He⁺ in a 120° wedge of a ball: local-energy bounds

In atomic units, H = −½∇² − 2/r acts in the 3D continuum region r < 5, 0 < φ < 2π/3, with ψ = 0 at r = 5 and ψ = 0 on the flat part of the boundary. The wave function is regular at r = 0. Bound E, the second level with the angular factor (sin θ)^(3/2) sin(3φ/2), from both sides. Levels are counted within that sector.

Bounds, including intermediate ones, are rounded outwards (lower ones down, upper ones up). Gaps and shortfalls come from the printed numbers.

Removing the wall at r = 5 lowers every level, to the Coulomb level n = 3/2 + 2 = 7/2, so E ≥ −2²/(2·3.5²) ≥ −0.1633. A share 0.48 of the kinetic energy holds −2/r above its level n = 5/2, −0.32/0.48. The other 0.52 sees the empty cavity, whose second level exceeds 1.416, so E ≥ 0.52·1.416 − 0.32/0.48 ≥ 0.06965. The tangent 2/r ≤ (3/2)/r² + 2/3 turns the empty cavity's Bessel order 2 into 1. That function's second positive zero exceeds 7.015, so E ≥ 7.015²/50 − 2/3 ≥ 0.3175.

The angular factor is an eigenfunction of the angular Laplacian with eigenvalue −15/4. Put r = 5x and write the radial function as r^(3/2) f(x). On 0 < x < 1,
  Hf = [−x f″ − 5f′ − 20f]/(50x).
The boundary condition is f(1) = 0. Any such f with one simple node and a bounded local energy e = Hf/f is the second eigenfunction of H − e, with eigenvalue 0, so E lies between the extremes of e. The node is put at x = 8/15. For e to stay finite, f needs f′(0) = −4f(0) (the cusp), f″(1) = −5f′(1) and f″(8/15) = −(75/8)f′(8/15).

The simplest choice is f = 549504 − 2198016x + 2677118x² − 547871x³ − 923310x⁴ + 442575x⁵ = (1 − x)(8 − 15x)(68688 − 77274x − 16313x² + 29505x³). Then e = (1479363 − 1001465x − 590100x²)/(3434400 − 3863700x − 815650x² + 1475250x³), which is least at x = 1 and greatest near x = 0.66, so −0.49 ≤ E ≤ 0.59.

Degree 6 allows:
  f = (1 − x)(8 − 15x)(1296 − 1458x − 709x² + 1455x³ − 486x⁴) = 10368 − 41472x + 47302x² + 6077x³ − 47988x⁴ + 33003x⁵ − 7290x⁶,
  f′ = −41472 + 94604x + 18231x² − 191952x³ + 165015x⁴ − 43740x⁵,
  f″ = 94604 + 36462x − 575856x² + 660060x³ − 218700x⁴,
  50x·Hf = 261816x − 1073657x² + 1414076x³ − 525375x⁴ − 222660x⁵ + 145800x⁶,
  e = (32727 − 40117x + 60x² + 9720x³)/(64800 − 72900x − 35450x² + 72750x³ − 24300x⁴).
Expand both polynomials in x^j(1 − x)^(4 − j):
j | numerator | denominator | ratio
0 | 32727 | 64800 | 0.5050
1 | 90791 | 186300 | 0.4873
2 | 76071 | 134650 | 0.5650
3 | 20397 | 42350 | 0.4816
4 | 2390 | 4900 | 0.4878
The denominators are positive, so f has no other zero and e is a weighted mean of the ratios. Rows 3 and 2 prove 0.4816 ≤ E ≤ 0.5650. Subdivision sharpens that to 0.4874 ≤ E ≤ 0.5170, with e least near x = 0.99.

Degree 8 does better:
  f = (1 − x)(8 − 15x)(2576 − 2898x − 1413x² + 2717x³ − 398x⁴ − 583x⁵ + 195x⁶) = 20608 − 82432x + 93990x² + 10765x³ − 86870x⁴ + 45245x⁵ + 8999x⁶ − 13230x⁷ + 2925x⁸,
  f′ = −82432 + 187980x + 32295x² − 347480x³ + 226225x⁴ + 53994x⁵ − 92610x⁶ + 23400x⁷,
  f″ = 187980 + 64590x − 1042440x² + 904900x³ + 269970x⁴ − 555660x⁵ + 163800x⁶,
  50x·Hf = 520760x − 2105865x² + 2564540x³ − 298625x⁴ − 1444840x⁵ + 838730x⁶ − 16200x⁷ − 58500x⁸,
  e = (13019 − 15217x − 4046x² + 9434x³ − 1412x⁴ − 780x⁵)/(25760 − 28980x − 14130x² + 27170x³ − 3980x⁴ − 5830x⁵ + 1950x⁶).
Expand both polynomials in x^j(1 − x)^(6 − j):
j | numerator | denominator | ratio
0 | 13019 | 25760 | 0.5054
1 | 62897 | 125580 | 0.5009
2 | 115154 | 227370 | 0.5065
3 | 101460 | 196050 | 0.5175
4 | 45729 | 89350 | 0.5118
5 | 10543 | 20860 | 0.5054
6 | 998 | 1960 | 0.5092
Rows 1 and 3, rounded outwards, prove 0.5008 ≤ E ≤ 0.5176. Subdivision sharpens that to 0.5039 ≤ E ≤ 0.5112, with e least near x = 0.14.

The next level in the sector is Δ ≈ 1.17 higher. Polynomials that share a numerical solution's node, near x = 0.5328, are fitted to flatten e about its energy. Checked exactly, they give:
degree | lower | upper | gap/Δ | seconds
7 | 0.500 | 0.515 | 0.013 | 0.01
9 | 0.50809 | 0.50828 | 1.6e-4 | 0.02
11 | 0.5081798 | 0.5081813 | 1.3e-6 | 0.04
13 | 0.5081804989 | 0.5081805044 | 4.7e-9 | 0.03

At E ≈ 0.5082 the eigenfunction's series begins 1 − 4x + 4.55x² + 0.507x³ − 3.93x⁴ + 1.46x⁵, and f/20608 begins 1 − 4x + 4.56x² + 0.522x³ − 4.22x⁴ + 2.20x⁵. The printed f of degree 8 has ⟨r⟩ ≈ 2.751, against 2.752 for the eigenfunction (both uncertified). Its bounds are 0.0062 Δ apart, while its mean energy is only 1.7e-6 Δ below E (from unrounded values). With the node held at 8/15, the fit of degree 13 gives only 0.5051 ≤ E ≤ 0.5110, a gap of 0.0050 Δ. The comparison bounds fall short of the best upper bound by 0.57 Δ (free atom), 0.37 Δ (shared kinetic energy) and 0.16 Δ (inverse-square tangent).

Local-energy bounds on the same level with ∂ψ/∂r = −σψ at r = 5:
σ | lower | upper
0 | 0.0409 | 0.0410
0.2 | 0.0927 | 0.0928
2 | 0.3430 | 0.3431
∞ (ψ = 0) | 0.5081 | 0.5082